Exactly solvable pieces for the spin-1/2 Heisenberg model on the frustrated bilayer honeycomb lattice, J = (1, 1, 1)

Spins 1/2 sit on the infinite frustrated bilayer honeycomb lattice. Its 2D cell has four sites (A1 to A4), and A4(−1,0) is A4 shifted by (−1,0) cells. Each cell's 14 bonds form three symmetry classes:
class 1, J₁ = 1: A1–A4, A1–A4(−1,0), A1–A4(0,−1), A2–A3, A2–A3(1,0), A2–A3(0,1) (in a layer, making separate nets)
class 2, J₂ = 1: A1–A3, A2–A4 (rungs, making dimers)
class 3, J₃ = 1: A1–A2, A1–A2(−1,0), A1–A2(0,−1), A3–A4, A3–A4(−1,0), A3–A4(0,−1) (diagonals between the layers, making separate nets)
H = Σ J Sᵢ·Sⱼ counts each bond once, with ħ = 1. Bound the ground-state energy per site, e.

Decimal bounds are rounded outwards (lower ones down, upper ones up). Gaps and percentages come from the printed numbers.

Let cₖ be the mean of ⟨S·S⟩ over class k. The classes have 3/2, 1/2 and 3/2 bonds per site, so e = (3/2)c₁ + (1/2)c₂ + (3/2)c₃. An operator inequality on a small piece, averaged over its symmetry copies, constrains c₁, c₂ and c₃ in any state. Minimizing e under such constraints gives a lower bound. A piece's sites are numbered as listed, and a sum of spins shares its letter with its quantum number.

Single bonds allow −3/4 ≤ c₁, c₂, c₃ ≤ 1/4, so e ≥ −21/8, with the optimum c = (−3/4, −3/4, −3/4).

Stars.
(a) On the seven-arm star {A1, A2, A3, A4, A2(−1,0), A2(0,−1), A4(−1,0), A4(0,−1)}, K = S₂+…+S₈ and T = S₁+K give S₁·K = (1/2)T(T+1) − (1/2)K(K+1) − 3/8, with minimum −9/4 at (K, T) = (7/2, 3) (next −7/4 at (5/2, 2), then −5/4 at (3/2, 1)). Its bonds 1–4, 1–7, 1–8 (class 1), 1–3 (class 2) and 1–2, 1–5, 1–6 (class 3) give 3c₁ + c₂ + 3c₃ ≥ −9/4, which the last optimum's −21/4 violates.
By (a), e = (1/2)(3c₁ + c₂ + 3c₃) ≥ −9/8, now at c = (−5/12, −1/4, −1/4).

Simplices.
(b) On the triangle {A1, A2, A3}, T = S₁+S₂+S₃ gives S₁·S₂ + S₁·S₃ + S₂·S₃ = (1/2)T(T+1) − 9/8, with minimum −3/4 at T = 1/2 (next 3/4 at 3/2). Its bonds 2–3 (class 1), 1–3 (class 2) and 1–2 (class 3) give c₁ + c₂ + c₃ ≥ −3/4, which the last optimum's −11/12 violates.
The new optimum also rests on a piece of an earlier kind.
(c) On the six-arm star {A1, A2, A4, A2(−1,0), A2(0,−1), A4(−1,0), A4(0,−1)}, K = S₂+…+S₇ and T = S₁+K give S₁·K = (1/2)T(T+1) − (1/2)K(K+1) − 3/8, with minimum −2 at (K, T) = (3, 5/2) (next −3/2 at (2, 3/2), then −1 at (1, 1/2)). Its bonds 1–3, 1–6, 1–7 (class 1) and 1–2, 1–4, 1–5 (class 3) give 3c₁ + 3c₃ ≥ −2, which the last optimum's −2 just meets.
By (c) and (b), e = (1/3)(3c₁ + 3c₃) + (1/2)(c₁ + c₂ + c₃) ≥ −2/3 − 3/8 = −25/24, now at c = (−5/12, −1/12, −1/4).

Complete multipartite pieces.
(d) On the square {A1, A2, A3, A4} (opposite corners first), K = S₁+S₂, L = S₃+S₄ and T = K+L give K·L = (1/2)T(T+1) − (1/2)L(L+1) − (1/2)K(K+1), with minimum −2 at (K, L, T) = (1, 1, 0) (next −1 at (1, 1, 1)). Its bonds 1–4, 2–3 (class 1) and 1–3, 2–4 (class 2) give 2c₁ + 2c₂ ≥ −2, which the last optimum's −1 satisfies.
They gain nothing, as c = (−5/12, −1/12, −1/4) still satisfies all 3 inequalities kept for these pieces. The others are 2c₂ + 2c₃ ≥ −2, from equal weights on the square {A1, A4, A2, A3} (opposite corners first); and 6c₁ + 6c₃ ≥ −4, from equal weights on the complete bipartite graph of 2 + 6 sites {A1, A3, A2, A4, A2(−1,0), A2(0,−1), A4(−1,0), A4(0,−1)}.

Pieces with weighted inner bonds.
(e) On the three-triangle windmill {A1, A2, A4, A2(−1,0), A4(−1,0), A2(0,−1), A4(0,−1)}, K = S₂+S₃, L = S₄+S₅, M = S₆+S₇, N = K+L+M and T = S₁+N give 2S₁·N + S₆·S₇ + S₄·S₅ + S₂·S₃ = T(T+1) − N(N+1) + (1/2)M(M+1) + (1/2)L(L+1) + (1/2)K(K+1) − 3, with minimum −13/4 at (K, L, M, N, T) = (0, 0, 1, 1, 1/2), (0, 1, 1, 2, 3/2) and (1, 1, 1, 3, 5/2) (next −9/4), up to swapping like groups of sites. Its bonds 1–3, 1–5, 1–7 (class 1), 2–3, 4–5, 6–7 (class 2) and 1–2, 1–4, 1–6 (class 3), counted with their weights, give 6c₁ + 3c₂ + 6c₃ ≥ −13/4, which the last optimum's −17/4 violates.
By (c) and (e), e = (1/6)(3c₁ + 3c₃) + (1/6)(6c₁ + 3c₂ + 6c₃) ≥ −1/3 − 13/24 = −7/8, now at c = (−1/4, 1/4, −5/12).

Trial states give upper bounds.
Put A2 and A4 down and A1 and A3 up in every cell. Then 6 of 6, 0 of 2 and 6 of 6 bonds are antiparallel, so c = (−1/4, 1/4, −1/4) and e ≤ −5/8 = −0.625.
On each antiparallel bond, with i up and j down, now apply exp(−2iθ SˣᵢSʸⱼ), and write s = sin θ, u = cos θ. These gates commute, and a partner of spin S shortens a site's mean spin by u^(2S). Summing 2S over a site's partners gives m = 6. With g = uᵐ⁻¹, a gated bond's ⟨S·S⟩ is multiplied by gᵢgⱼ + s(gᵢ + gⱼ), and any other's by u^(2S) for each partner that its ends don't share:
  c₁ = −(1/4)u¹⁰ − (1/2)su⁵
  c₂ = 1/4
  c₃ = −(1/4)u¹⁰ − (1/2)su⁵
At s = 0.18, c ≈ (−0.2949, 0.25, −0.2949) and e ≤ −0.7597.

Each row keeps the pieces above it, except in the last column. Gaps run from the exact fractions above to the −0.7597 of the gated state, relative to its magnitude.
pieces added | inequalities kept for these pieces (the strongest for each left side) | e ≥ | gap | e ≥ from these and single bonds
single bonds | 6 | −2.6250 | 246% | −2.6250
stars | 17 | −1.1250 | 48% | −1.1250
simplices | 1 | −1.0417 | 37% | −1.3750
complete multipartite pieces | 3 | −1.0417 | 37% | −1.3334
pieces with weighted inner bonds | 87 | −0.8750 | 15% | −0.8750
The last column also rests on:
  for simplices, e = (−c₂) + (3/2)(c₁ + c₂ + c₃) ≥ −1/4 − 9/8 = −11/8
  for complete multipartite pieces, e = (1/8)(2c₁ + 2c₂) + (1/8)(2c₂ + 2c₃) + (5/24)(6c₁ + 6c₃) ≥ −1/4 − 1/4 − 5/6 = −4/3
  for pieces with weighted inner bonds, e = (1/4)(−c₂) + (1/4)(6c₁ + 3c₂ + 6c₃) ≥ −1/16 − 13/16 = −7/8
Of the inequalities kept in all rows together, 101 aren't printed above, as no bound in the table needs them.

So −0.8750 ≤ e ≤ −0.7597. The gated state leaves slack 0.2306 in (c) and 0.4612 in (e). Multiplied by 1/6 and 1/6, that is 33% and 67% of the gap of 0.1153. With e ≤ −0.7597, single bonds and the lettered inequalities force c₂ ≥ −0.212.